A Delsarte–Yudin test of the axes through an eigenspace embedding of the Schläfli graph as a ground state of 1/r³ on ℝP⁵

N = 27 undirected axes in ℝ⁶ act as classical particles. Two at an angle θ have the distance r = sin θ. The energy E sums 1/r³ over all 351 pairs, and E₀ is its minimum. The candidate is the axes through the vertices of the Schläfli graph, which is distance-regular with intersection array {16, 5; 1, 8}, projected on the eigenspace 4 of its adjacency matrix and normalized.

Bounds are rounded outwards (lower ones down, upper ones up). Unlike other decimals, differences from a bound (also as percentages) use its printed value.

A vertex has 16, 10 others at graph distances 1, 2. The eigenvalue equation for the inner products t_i at distance i reads 16t₁ = 4, 1 + 10t₁ + 5t₂ = 4t₁, so they are 1/4, −1/2. Their squares sum to 9/2 over all vertices, which confirms the dimension 27/(9/2) = 6. For axes these inner products are squared.

With t = cos²θ, a pair has f(t) = 1/(1 − t)^(3/2). The zonal polynomials of ℝP⁵ are P₁ = (6t − 1)/5, P₂ = (80t² − 48t + 3)/35, P₃ = (112t³ − 120t² + 30t − 1)/21, … Decimals are calculated from unrounded values, and then rounded.
t | partners n | f | P₁ | P₂ | P₃
1/16 | 16 | 1.101649 | −1/8 | 1/112 | 37/1792
1/4 | 10 | 1.539601 | 1/10 | −4/35 | 1/28
So E/N = ½ Σ n f = 16.5112. The candidate's structure factors S_k = 1 + Σ n P_k are S₁ = 0, S₂ = 0, S₃ = 27/16, so it's a 2-design. Any configuration's S_k are sums of squares, and for h = Σ c_k P_k,
2E/N = 27c₀ − h(1) + Σ n (f − h) + Σ_(k≥1) c_k S_k.
A bound needs h ≤ f and c₁, c₂, … ≥ 0.

Interpolating f at its own 1/16, 1/16, 1/4, 1/4 gives Newton coefficients 1.101649, 1.762638, 3.05657, 4.845508, and h = 1.486069 + 3.426404 P₁ + 2.813615 P₂ + 0.9085328 P₃. It proves E₀/N ≥ 15.7446, and misses the candidate by (c₃S₃)/2 ≈ 0.767.

In an ideal 2-design, the 26 partners would have Σt = 7/2, Σt² = 11/16. Radau quadrature puts them at 0 and the root of 56t − 11, with weights 8.18, 17.82. The divided differences of f at 0, 11/56, 11/56 are
order 0: 1, 1.388236, 1.388236
order 1: 1.976474, 2.591374
order 2: 3.1304
Newton's products expand as
t = 1/6 + (5/6) P₁
t(t − 11/56) = 5/168 + (113/336) P₁ + (7/16) P₂
So h = 1.422579 + 2.699845 P₁ + 1.36955 P₂. The slack f − h = t(t − 11/56)² f⁽³⁾(ξ)/6 is nonnegative, like every derivative of f. Hence E₀/N ≥ (27c₀ − h(1))/2 ≈ (27 × 1.422579 − 5.491974)/2, and
16.4588 ≤ E₀/N ≤ 16.5112.

These bounds differ by 0.0524, which is 0.94% of the 5.56 saved over random positions. Of the slack, 66.0% comes from t = 1/16 and 34.0% from t = 1/4. The candidate is not a ground state: numerical descent reaches a verified E/N ≤ 16.4727, which is below the candidate's E/N by 0.0385, or 73% of the gap. So 16.4588 ≤ E₀/N ≤ 16.4727.

Lower degrees give 16.14 (degree 1, contacts at 0.135).